A strict-correlation bound on the ground state of five electrons hopping on 10 sites of a face-centred cubic lattice

A finite lattice model has five spin-polarized electrons, at most one per site. With coordinates in units of 1/√2, the sites are A (2,1,0), B (1,1,1), C (0,2,1), D (2,2,1), E (1,0,2), F (2,1,2), G (1,2,2), H (2,3,2), J (1,4,2), K (1,1,3). The screened pair energy 200 exp(−r/2)/r is rounded to w = 121, 70, 49, 37, 29, 20, 17 at squared distances r² = 1, 2, 3, 4, 5, 7, 8. A uniform field, adding 12 per unit of the first coordinate, gives the rounded site energies v = A 24, B 12, C 0, D 24, E 12, F 24, G 12, H 24, J 12, K 12. With n_i counting the particles on site i, the Hamiltonian is Ĥ = T + Σ v_i n_i + W, where W is the total repulsion and T hops with amplitude −t = −10 along the bonds AB, AD, BC, BD, BE, BF, BG, CG, DF, DG, DH, EF, EK, FG, FK, GH, GK, HJ. E₀ is its lowest eigenvalue.

Bounds are rounded outwards (lower ones down, upper ones up). Gaps come from the printed numbers.

The pair energies are
    B   C   D   E   F   G   H   J   K
A 121  49 121  49  70  49  37  20  29
B     121 121 121 121 121  49  29  70
C          70  49  49 121  49  49  49
D              49 121 121 121  49  49
E                 121  70  29  17 121
F                     121  70  29 121
G                         121  70 121
H                             121  49
J                                  29

Upper bounds. Without hopping, the best configuration (list of occupied sites) is ACEJK, with repulsion 49 + 49 + 20 + 29 + 49 + 49 + 49 + 17 + 121 + 29 = 461 and site energy 60, so E₀ ≤ 521. A trial vector from diagonalizing 252 states gives E₀ ≤ 509.578, with ⟨n⟩ = A 0.98, B 0.02, C 0.99, D 0.02, E 0.96, F 0.06, G 0.03, H 0.03, J 0.98, K 0.95 (rounding makes them total 5.02). Gaps are relative to the 11.422 that hopping gains.

Lower bounds. For any potential u, Ĥ = (T + Σ (v_i + u_i) n_i) + (W − Σ u_i n_i). The first part describes free fermions, and is at least the sum of its lowest filled levels, which are rounded down here. The second is classical, and is at least its minimum over the 252 configurations.
1. Take u = 0. The filled levels sum to −27.997 − 2.319 + 2.837 + 6.998 + 11.876 = −8.605. The classical minimum is 461, at ACEJK. So E₀ ≥ 452.395 (gap 501%).
2. Take u = −v, which leaves bare hopping. The filled levels sum to −43.216 − 15.453 − 10.686 − 6.057 − 0.484 = −75.896. The classical minimum is 461 + 60 = 521, at ACEJK. So E₀ ≥ 445.104 (gap 564%).
3. Take the mean field of the trial occupations, Σ_{j≠i} w_ij ⟨n_j⟩, rounded and shifted: u = (33, 343, 80, 225, 121, 266, 313, 168, 0, 115). The filled levels sum to 11.443 + 56.092 + 79.188 + 117.815 + 139.942 = 404.480. The classical minimum is 944 − 1211 = −267, at BEFGH. So E₀ ≥ 137.480 (gap 3258%).
4. Maximize over u, which is Kohn–Sham theory with the strictly correlated functional, and round: u = (5, 140, 47, 75, 49, 82, 123, 49, 0, 41). The filled levels sum to 10.339 + 26.135 + 40.134 + 45.669 + 66.418 = 188.695. The classical minimum is 554 − 235 = 319, at ABHJK (tied with ACEFJ, ACEGJ, ACEHJ, ACEHK, ACEJK, ACFJK and CDEJK). So E₀ ≥ 507.695 (gap 16%).

Before u is rounded, mixtures of the free ground states and of the classical minima share one density, A 0.96, B 0.03, C 0.97, D 0.04, E 0.94, F 0.06, G 0.04, H 0.06, J 0.97, K 0.92 (uncertified; rounding makes them total 4.99). The determinant of the filled levels is itself a trial state, with energy at most 511.2. The gap of 1.883 has two sources: the trial vector lies 0.719 above step 4's sum of levels and 1.164 above its classical minimum. Eight of the vector's likeliest configurations are
configuration | repulsion W | Σu | W − Σu above its minimum | probability
ACEJK | 461 | 142 | 0 | 0.848
ACFJK | 494 | 175 | 0 | 0.031
ACEFJ | 502 | 183 | 0 | 0.025
ACEHK | 510 | 191 | 0 | 0.021
CDEJK | 531 | 212 | 0 | 0.019
ACEGJ | 543 | 224 | 0 | 0.018
ABCJK | 566 | 233 | 14 | 0.010
AEGJK | 575 | 218 | 38 | 0.0061

Changing the hopping, with u optimized anew and each gap relative to that hopping's gain:
t | E₀ ≥, with u = 0 | E₀ ≥, best u | E₀ ≤ | gap
2 | 502.4 | 520.5139 | 520.5448 | 6.8%
8 | 466.3 | 512.66 | 513.68 | 14%
10 | 452.3 | 507.695 | 509.578 | 16%
20 | 379.1 | 462.49 | 476.81 | 32%
80 | −74.0 | 61.01 | 96.82 | 8.4%
200 | −984.2 | −826.83 | −781.56 | 3.5%